Ising model on the ruby lattice, with J₁, J₂, J₄ and J₆

The infinite ruby lattice has sites (−1,−1), (2,−1), (1,1), (3,1), (−1,2), (1,3), repeated with periods (5,0) and (0,5), with metric R² = x² + xy + y². Each site has a spin σ = ±1, and H = Σ J σᵢσⱼ, counting each pair once, with couplings labelled by symmetry class.

class | R² | example | pairs per site
1 | 3 | (2,−1) to (1,1) | 1
2 | 4 | (1,1) to (3,1) | 1
4 | 9 | (−2,1) to (1,1) | 1
6 | 13 | (1,1) to (4,2) | 2

Bound the ground-state energy per site, E₀, for (J₁, J₂, J₄, J₆) = (2, 1, 2, 2), (4, −1, 1, −1), (−4, 1, 4, 1), (3, −1, 1, −1) and (−8, 3, 4, 7).

With spatial averages C = ⟨σᵢσⱼ⟩, the energy per site is E = J₁C₁ + J₂C₂ + J₄C₄ + 2J₆C₆. An inequality that holds in every state of a small cluster can be averaged over all the cluster's symmetry images. That makes it a linear constraint on these moments in any configuration, periodic or not. Below, a, b, c, … are the values on a cluster's sites, in order, and brackets give the classes of their pairs. Each step adds a constraint that the last optimum violates, and minimizes E again. The steps were picked from a wider search, with the final certificate known.

For (2, 1, 2, 2), E = 2C₁ + C₂ + 2C₄ + 4C₆. Term by term, E ≥ −9 at the moments (C₁, C₂, C₄, C₆) = (−1, −1, −1, −1).
On the triangle a (1,1), b (4,2), c (2,4) [bc in class 2; ab, ac in 6], ⟨(a+b+c)²⟩ = 3 + 2C₂ + 4C₆ ≥ 1, as the sum is odd, so L₁ = 1 + C₂ + 2C₆ ≥ 0. It was −2 at the last optimum; now linear programming gives E ≥ −7 at (−1, 1, −1, −1).
On the triangle a (−2,1), b (1,1), c (−1,2) [ac, bc in 1; ab in 4], (a+b+c)² ≥ 1 gives L₂ = 1 + 2C₁ + C₄ ≥ 0. It was −2; now E ≥ −5 at (0, 1, −1, −1).
On (1,−2), (−2,1), (1,1) [all pairs in class 4], (a+b+c)² ≥ 1 gives L₃ = 1 + 3C₄ ≥ 0. It was −2; now E ≥ −13/3 at (−1/3, 1, −1/3, −1).
On (1,1), (3,1), (−1,2) [ac in 1; ab in 2; bc in 6], (b+c−a)² ≥ 1 gives L₄ = 1 − C₁ − C₂ + C₆ ≥ 0. It was −2/3; now E ≥ −35/9 at (−1/3, 5/9, −1/3, −7/9).
On a (1,1), b (3,1), c (−1,4), d (−2,1) [ab in 2; da in 4; bc, cd in 6], one of a = b, b ≠ c, c ≠ d, d ≠ a must fail. Their failure rates obey (1 − C₂)/2 + 2(1 + C₆)/2 + (1 + C₄)/2 ≥ 1, or L₅ = 2 − C₂ + C₄ + 2C₆ ≥ 0. It was −4/9; now E ≥ −11/3 at (−1/3, 1/3, −1/3, −2/3).
The certificate is E + 11/3 = (3/2)L₁ + L₂ + (1/6)L₃ + (1/2)L₅, in which no term is negative. From above, a search of periodic cells suggests σ = −1 only at (−1,−8), (−1,−6), (2,−6), (3,−4), (2,−1), (1,1), (3,1), (1,3), (1,6), (−1,7), (1,8), (−1,9), with periods (5,0), (−10,20) (24-site cell). Per cell 16 of 24, 8 of 24, 16 of 24 and 40 of 48 pairs are antiparallel, which matches the optimum, so E₀ = −11/3.
Relative to the ordering energy (a uniformly random configuration’s energy minus this one’s), 11/3, the gap went 145%, 91%, 36%, 18%, 6.1%, 0, and dropping one constraint reopens it to 73% (L₁), 36% (L₂), 9.1% (L₃) or 6.1% (L₅). For general couplings the multipliers are (J₂ + J₆)/2 on L₁, J₁/2 on L₂, (J₂ + 2J₄ − J₁ − J₆)/6 on L₃ and (J₆ − J₂)/2 on L₅. Varying J₆ alone, the proof holds for 1 ≤ J₆ ≤ 3. Below 1 the structure is beaten by σ = +1 only where x ≡ 2, 3 mod 5 (6-site cell), with moments (−1/3, −1/3, −1/3, −1/3). Above 3 it is beaten by σ = −1 only where x ≡ 1, 3 mod 5 (6-site cell), with moments (−1, 1, 1, −1).

For (4, −1, 1, −1), E = 4C₁ − C₂ + C₄ − 2C₆. With L₁ to L₅, E ≥ −6 at (−1, 1, 1, 1).
On the sites of L₄, (a−b+c)² ≥ 1 gives L₆ = 1 + C₁ − C₂ − C₆ ≥ 0. It was −2; now E ≥ −4 at (−1, −1, 1, 1).
On (1,1), (3,1), (1,3) [all pairs in class 2], (a+b+c)² ≥ 1 gives L₇ = 1 + 3C₂ ≥ 0. It was −2; now E ≥ −10/3 at (−1, −1/3, 1, 1/3).
The certificate is E + 10/3 = L₂ + 2L₆ + (1/3)L₇. Take σ = −1 only where y ≡ 1, 4, 7, 8 mod 10 (12-site cell). Per cell 12 of 12, 8 of 12, 0 of 12 and 8 of 24 pairs are antiparallel, which matches the optimum, so E₀ = −10/3.
Relative to the ordering energy, 10/3, the gap went 80%, 20%, 0, and dropping one constraint reopens it to 40% (L₂), 80% (L₆) or 20% (L₇). The simpler choice of σ = −1 only where x ≡ 1, 3 mod 5 (6-site cell) has moments (−1, 1, 1, −1), so the certificate's nonzero term is L₇ = 4, and it lies (1/3)·4 = 4/3 above the lower bound.

For (−4, 1, 4, 1), E = −4C₁ + C₂ + 4C₄ + 2C₆. With L₁ to L₇, E ≥ −19/3 at (1, −1/3, −1/3, −1/3).
On the sites of L₂, (a+b−c)² ≥ 1 gives L₈ = 1 − 2C₁ + C₄ ≥ 0. It was −4/3; now E ≥ −11/3 at (1/3, −1/3, −1/3, −1/3).
The certificate is E + 11/3 = L₁ + (2/3)L₃ + 2L₈. Take σ = −1 only at (1,−2), (2,−1), (1,1), (1,3), (−1,4), (3,6), with periods (5,0), (−5,10) (12-site cell). Per cell 4 of 12, 8 of 12, 8 of 12 and 16 of 24 pairs are antiparallel, which matches the optimum, so E₀ = −11/3.
Relative to the ordering energy, 11/3, the gap went 73%, 0, and dropping one constraint reopens it to 36% (L₁), 36% (L₃) or 73% (L₈). In this structure (1,3), (1,8), (4,2) and (4,7) and their periodic copies can each change at no cost, and no two share a term, so the residual entropy is at least (1/3) ln 2 per site.

For (3, −1, 1, −1), E = 3C₁ − C₂ + C₄ − 2C₆. With L₁ to L₈, E ≥ −3 at (−1/3, −1/3, −1/3, 1).
On the sites of L₁, (b+c−a)² ≥ 1 gives L₉ = 1 + C₂ − 2C₆ ≥ 0. It was −4/3; now E ≥ −23/9 at (−1/3, 1/9, −1/3, 5/9).
On a (1,−2), b (−1,−1), c (2,−1), d (−4,1), e (−2,1), f (1,1), g (3,1), k (−1,2), l (−4,3), m (1,3), o (−3,4), p (−1,4), add these lines, whose means follow the arrows:
  3(ab + ac + ek + fk + lo + mp) + 2(be + cf) → 22C₁
  −(de + el + fg + fm + ko + kp) − 3op → −9C₂
  2(bc + ef) + ae + af + bk + ck → 8C₄
  −(dk + do + gk + gp) − 5(bl + cm + lp + mo) → −24C₆
  2(kl + km) − (bd + cg + eo + fp) → 0, in a further class 3, with R² = 7
  em + fl − (bo + cp) → 0, in a further class 7, with R² = 19
  3(bp + co) − 3(al + am) → 0, in a further class 8, with R² = 25
Over 2¹² states the least sum is −23, so L₁₀ = 23 + 22C₁ − 9C₂ + 8C₄ − 24C₆ ≥ 0. It was −4/3; now E ≥ −5/2 at (−1/2, 0, 0, 1/2).
The certificate is E + 5/2 = (2/3)L₂ + (3/4)L₆ + (1/8)L₉ + (1/24)L₁₀. Take σ = −1 only at (4,−3), (6,−2), (−1,−1), (2,−1), (4,−1), (1,1), (4,2), (1,3), (−3,4), (−2,6), (1,6), (3,6), with periods (10,0), (0,10) (24-site cell). Per cell 18 of 24, 12 of 24, 12 of 24 and 12 of 48 pairs are antiparallel, which matches the optimum, so E₀ = −5/2.
Relative to the ordering energy, 5/2, the gap went 20%, 2.2%, 0, and dropping one constraint reopens it to 29% (L₂), 20% (L₆), 2.2% (L₉) or 2.2% (L₁₀). For general couplings the multipliers are (3J₁ + 2J₂ − 3J₄ + 2J₆)/3 on L₂, (7J₁ + 2J₂ − 14J₄ + 2J₆)/4 on L₆, (5J₁ + 6J₂ − 10J₄ − 2J₆)/8 on L₉ and (6J₄ − 3J₁ − 2J₂ − 2J₆)/24 on L₁₀. Varying J₄ alone, the proof holds for 5/6 ≤ J₄ ≤ 11/10. Below 5/6 the structure is beaten by σ = −1 only where y ≡ 1, 4, 7, 8 mod 10 (12-site cell), with moments (−1, −1/3, 1, 1/3).

For (−8, 3, 4, 7), E = −8C₁ + 3C₂ + 4C₄ + 14C₆. With L₁ to L₁₀, E ≥ −103/9 at (1/3, 1/9, −1/3, −5/9).
On a cluster of 18 sites, optimized weights (not listed), checked on all 2¹⁸ states, give L₁₁ = 34 − 30C₁ − 5C₂ + 15C₄ + 38C₆ ≥ 0. It was −8/3; now E ≥ −11 at (1/2, 0, 0, −1/2).
The certificate is E + 11 = (23/6)L₁ + (3/2)L₈ + (1/6)L₁₁. Take σ = −1 only at (−1,−3), (6,−2), (−3,−1), (−1,−1), (4,−1), (−2,1), (1,1), (3,1), (−1,2), (1,3), (2,4), (1,6), with periods (10,0), (0,10) (24-site cell). Per cell 6 of 24, 12 of 24, 12 of 24 and 36 of 48 pairs are antiparallel, which matches the optimum, so E₀ = −11.
Relative to the ordering energy, 11, the gap went 4.0%, 0, and dropping one constraint reopens it to 31% (L₁), 7.3% (L₈) or 4.0% (L₁₁). The simpler choice of σ = −1 only where y ≡ 1, 2, 8, 9 mod 10 (12-site cell) has moments (1, −1/3, 1, −1/3), so the certificate's nonzero term is L₁₁ = 8, and it lies (1/6)·8 = 4/3 above the lower bound.

The searches whose results were kept took 0.7 s.